Replacing the long-range repulsion in a 12-dot piece of the triangular lattice by a short-range lower bound

The dots, with one orbital each, lie on a triangular grid:

 1   2       3   4
   5   6   7       8
         9  10  11  12

The 17 nearest-neighbour bonds are 1–2, 3–4, 5–6–7, 9–10–11–12, 1–5, 2–5, 2–6, 3–7, 4–8, 6–9, 7–9, 7–10, 8–11 and 8–12. The Hamiltonian is H = −t Σ hᵢⱼ + U Σ nᵢ↑nᵢ↓ + Σ Vᵢⱼnᵢnⱼ, where hᵢⱼ = Σσ (c†ᵢσ cⱼσ + h.c.) hops along a bond. Here t = 1 and U = 4, so energies are in units of t. The last sum has each pair of dots once. At r spacings apart, Vᵢⱼ is 1.6/r rounded to 0.01.

E₀ is the lowest energy of this finite extended Hubbard model with four electrons. How much of the repulsion can a short-range model keep, while staying below it as an operator?

Bounds are rounded outwards (lower ones down, upper ones up), and the uniform repulsion W is rounded down. Errors come from the printed numbers.

Up to one-body terms the repulsion is ½Σᵢⱼ Vᵢⱼnᵢnⱼ, with Vᵢᵢ = U. Some of its rows are:
dot 1: 4.00, 1.60, 0.53, 0.40, 1.60, 0.92, 0.60, 0.35, 0.60, 0.46, 0.37, 0.30
dot 2: 1.60, 4.00, 0.80, 0.53, 1.60, 1.60, 0.92, 0.44, 0.80, 0.60, 0.46, 0.37
dot 3: 0.53, 0.80, 4.00, 1.60, 0.60, 0.92, 1.60, 0.92, 0.80, 0.92, 0.80, 0.60
dot 4: 0.40, 0.53, 1.60, 4.00, 0.44, 0.60, 0.92, 1.60, 0.60, 0.80, 0.92, 0.80
dot 5: 1.60, 1.60, 0.60, 0.44, 4.00, 1.60, 0.80, 0.40, 0.92, 0.60, 0.44, 0.35
dot 6: 0.92, 1.60, 0.92, 0.60, 1.60, 4.00, 1.60, 0.53, 1.60, 0.92, 0.60, 0.44

Put xᵢ = nᵢ − ρᵢ, with ρ = (0.38, 0.41, 0.14, 0.23, 0.42, 0.4, 0.3, 0.44, 0.27, 0.25, 0.38, 0.38) rounded from the density of H's numerical ground state and adjusted so that Σxᵢ = 0; all eigenvalues below are on such neutral vectors. If V − W is positive semidefinite on them, dropping ½x·(V − W)x can only lower the energy. This is Onsager's argument, and it leaves the repulsion W and a one-body potential. The simpler model's ground state, tried in the full H, also gives an upper bound. A uniform on-site W can be as large as V's least eigenvalue, 1.742, whose charge pattern is (0.16, −0.21, 0.27, −0.21, −0.19, 0.48, −0.45, 0.20, −0.21, 0.42, −0.30, 0.04). With W = 1.74, the dropped term's mean in H's numerical ground state is spread over V's eigenvectors as follows.

eigenvalue v | ⟨x²⟩ along it | ½(v − 1.74)⟨x²⟩
1.742 | 0.3158 | 0.0003
1.935 | 0.3138 | 0.031
2.021 | 0.3168 | 0.045
2.179 | 0.3231 | 0.071
2.358 | 0.3618 | 0.112
2.470 | 0.3316 | 0.121
2.707 | 0.2620 | 0.127
2.986 | 0.2828 | 0.176
4.178 | 0.1746 | 0.213
4.802 | 0.1586 | 0.243
6.746 | 0.0771 | 0.193

A small semidefinite program then chooses, for each of three ranges, a W that is positive semidefinite on neutral vectors and makes that mean nearly least, and V − W ⪰ 0 is checked exactly after rounding. The longest-ranged W is not shown. The table has each entry where some W isn't 0.

dot or pair | V | W on-site | W up to one bond
1 | 4.00 | 1.90 | 3.49
2 | 4.00 | 2.28 | 3.16
3 | 4.00 | 1.45 | 2.62
4 | 4.00 | 1.93 | 3.02
5 | 4.00 | 2.33 | 3.07
6 | 4.00 | 1.23 | 2.34
7 | 4.00 | 1.88 | 2.50
8 | 4.00 | 1.88 | 2.89
9 | 4.00 | 2.20 | 2.75
10 | 4.00 | 1.39 | 2.87
11 | 4.00 | 1.93 | 2.81
12 | 4.00 | 2.37 | 3.01
1–2 | 1.60 | 0 | 1.02
1–5 | 1.60 | 0 | 0.97
2–5 | 1.60 | 0 | 0.83
2–6 | 1.60 | 0 | 0.50
3–4 | 1.60 | 0 | 0.62
3–7 | 1.60 | 0 | 0.34
4–8 | 1.60 | 0 | 0.64
5–6 | 1.60 | 0 | 0.39
6–7 | 1.60 | 0 | 0.43
6–9 | 1.60 | 0 | 0.32
7–9 | 1.60 | 0 | 0.44
7–10 | 1.60 | 0 | 0.55
8–11 | 1.60 | 0 | 0.58
8–12 | 1.60 | 0 | 0.65
9–10 | 1.60 | 0 | 0.62
10–11 | 1.60 | 0 | 0.59
11–12 | 1.60 | 0 | 0.61

Each interacting model's energy is certified by Cholesky factorization in every spin sector, in about 1.7 s. The best determinant found, which breaks spin symmetry with |n↑ − n↓| up to 0.25, gives −5.050, which is 0.345 above the last row's upper bound. Errors are measured from that bound, as shares of this correlation energy.

W | largest eigenvalue of V − W | dropped term's mean in H's state | Σ⟨nᵢ↑nᵢ↓⟩ in the simpler model | E₀ ≥ | E₀ ≤ | lower bound's error
none (Hartree) | 6.75 | 3.869 | 0.34 | −9.582 | −4.840 | 1214%
uniform on-site | 5.01 | 1.332 | 0.22 | −6.813 | −5.274 | 411%
on-site | 4.76 | 1.060 | 0.21 | −6.551 | −5.259 | 335%
up to one bond | 2.25 | 0.300 | 0.18 | −5.706 | −5.385 | 90%
up to two bonds | 0.65 | 0.116 | 0.17 | −5.514 | −5.394 | 34%
all of V | 0.00 | 0.000 | 0.17 | −5.396 | −5.395 | –

Cutting V off in the fluctuations x, while keeping the one-body potential, isn't safe. Taking U alone or U and the bonds' Vᵢⱼ as W leaves least eigenvalues of −2.26 and −2.52 in V − W, and gives energies of about −3.498 and −5.105, both above E₀.